The order of the low levels of FB¹²⁺ at R = 1 bohr

Two electrons move in the continuum around fixed nuclei: F and B are a distance R apart, where R = 1. In atomic units Ĥ = h₁ + h₂ + 1/r₁₂, with h = −∇²/2 − 9/r_F − 5/r_B. Energies omit the nuclear repulsion, 45/1 = 45. The point group is C∞v, of whose rotations about the z axis only multiples of 45° are used to sort the states. Levels are numbered 1¹Σ⁺, 2¹Σ⁺, … in each sector. How much of their order can be proved?

Bounds are rounded outwards (lower ones down, upper ones up). Gaps come from the printed numbers.

The states of h below −4.95 are counted by the eigenvalues above 1 of its Birman–Schwinger kernel. Expanding that in 1300 Sturmians, with a bound on the rest, shows that eigenvalue number 28 is at most 0.98, so there are only 27: 9×σ + 5×π + 3×δ + φ. Gaussian orbitals |i⟩ approximate those, and 2×π + 4×σ more allow for correlation. Bounds on their residuals prove h ≥ Σ eᵢ|i⟩⟨i| − 4.95(1 − P), where P projects on all 35. These are the main ones used below, with their radius about the centre of charge, their mean inverse distance from each kind of centre (which shows where they sit) and their e:

orbital | √⟨r²⟩ | ⟨1/r_F⟩ | ⟨1/r_B⟩ | e
1σ | 0.403 | 9.00 | 1.00 | −45.544
2σ | 0.664 | 1.16 | 4.70 | −21.883
3σ | 0.572 | 2.25 | 2.03 | −15.523
1π | 0.650 | 2.25 | 1.03 | −14.990
4σ | 0.86 | 2.34 | 0.76 | −13.868
2π | 0.91 | 1.21 | 1.51 | −10.459
5σ | 1.2 | 0.92 | 1.37 | −9.378
1δ | 1.1 | 1.13 | 0.89 | −8.486

Without repulsion a configuration has its bare energy, the sum of its e. A state with an electron outside P is only known to lie above −45.544 − 4.95 = −50.494, a ceiling on every bound from these orbitals. Bazley's projection restores part of the repulsion: by Cauchy–Schwarz, 1/r₁₂ is at least the operator that is (Q r₁₂ Q)⁻¹ on a set Q of configurations and 0 elsewhere, so that replacement lowers every level. Here Q holds all 1225 products, and the true Ĥ in the same space gives upper bounds (11 s). Each gap is relative to the level's distance below the one-electron ion at −45.509.

level | leading configuration (uncertified) | its bare energy | lower | upper | gap
1¹Σ⁺ | (1σ)² over 99% | −45.544 − 45.544 = −91.088 | −86.203 | −85.534 | 1.7%
1³Σ⁺ | 1σ 2σ over 99% | −45.544 − 21.883 = −67.427 | −66.321 | −66.269 | 0.25%
2¹Σ⁺ | 1σ 2σ over 99% | −45.544 − 21.883 = −67.427 | −66.303 | −66.246 | 0.27%
2³Σ⁺ | 1σ 3σ 98% | −45.544 − 15.523 = −61.067 | −59.289 | −59.197 | 0.67%
3¹Σ⁺ | 1σ 3σ 98% | −45.544 − 15.523 = −61.067 | −59.055 | −58.860 | 1.5%
1³Π | 1σ 1π 98% | −45.544 − 14.990 = −60.534 | −58.627 | −58.528 | 0.76%
1¹Π | 1σ 1π 97% | −45.544 − 14.990 = −60.534 | −58.465 | −58.297 | 1.3%
3³Σ⁺ | 1σ 4σ 98% | −45.544 − 13.868 = −59.412 | −57.603 | −57.514 | 0.74%
4¹Σ⁺ | 1σ 4σ 98% | −45.544 − 13.868 = −59.412 | −57.383 | −57.193 | 1.6%
2³Π | 1σ 2π 98% | −45.544 − 10.459 = −56.003 | −54.883 | −54.805 | 0.84%
2¹Π | 1σ 2π 97% | −45.544 − 10.459 = −56.003 | −54.842 | −54.740 | 1.1%
4³Σ⁺ | 1σ 5σ 98% | −45.544 − 9.378 = −54.922 | −54.079 | −54.029 | 0.59%
5¹Σ⁺ | 1σ 5σ 98% | −45.544 − 9.378 = −54.922 | −54.065 | −54.007 | 0.68%
1³Δ | 1σ 1δ 98% | −45.544 − 8.486 = −54.030 | −53.008 | −52.900 | 1.5%
1¹Δ | 1σ 1δ 98% | −45.544 − 8.486 = −54.030 | −53.007 | −52.896 | 1.5%

The same calculation puts every other level at −52.284 or above, so exactly 5·1 + 3·2 + 4·3 + 3·6 = 41 states lie lower, counting each level's spin and spatial degeneracy. The proved order is 1¹Σ⁺ < {1³Σ⁺, 2¹Σ⁺} < 2³Σ⁺ < 3¹Σ⁺ < 1³Π < 1¹Π < 3³Σ⁺ < 4¹Σ⁺ < {2³Π, 2¹Π} < {4³Σ⁺, 5¹Σ⁺} < {1³Δ, 1¹Δ}, with overlapping enclosures in braces.

Separate Temple–Lehmann bounds with correlated Gaussians narrow 1¹Σ⁺ to [−85.5539170, −85.5538895], 1³Σ⁺ to [−66.271048, −66.270753] and 1³Π to [−58.53720, −58.53543].

Where one configuration makes up at least half of both a triplet and a singlet of the same symmetry, the best of these enclosures test Hund's rule. The means are those of the pure configuration in each spin:

configuration | levels | ⟨r₁₂⟩ | ⟨1/r₁₂⟩ | singlet − triplet | lower level
1σ 2σ | 1³Σ⁺, 2¹Σ⁺ | 0.966, 0.964 | 1.13, 1.16 | [−0.032247, 0.025048] | undecided
1σ 3σ | 2³Σ⁺, 3¹Σ⁺ | 0.672, 0.649 | 1.87, 2.24 | [0.142, 0.429] | triplet
1σ 1π | 1³Π, 1¹Π | 0.597, 0.567 | 2.03, 2.34 | [0.07043, 0.24020] | triplet
1σ 4σ | 3³Σ⁺, 4¹Σ⁺ | 0.633, 0.614 | 1.89, 2.27 | [0.131, 0.410] | triplet
1σ 2π | 2³Π, 2¹Π | 1.04, 1.03 | 1.16, 1.22 | [−0.037, 0.143] | undecided
1σ 5σ | 4³Σ⁺, 5¹Σ⁺ | 1.32, 1.32 | 0.885, 0.910 | [−0.036, 0.072] | undecided
1σ 1δ | 1³Δ, 1¹Δ | 1.03, 1.03 | 1.12, 1.13 | [−0.107, 0.112] | undecided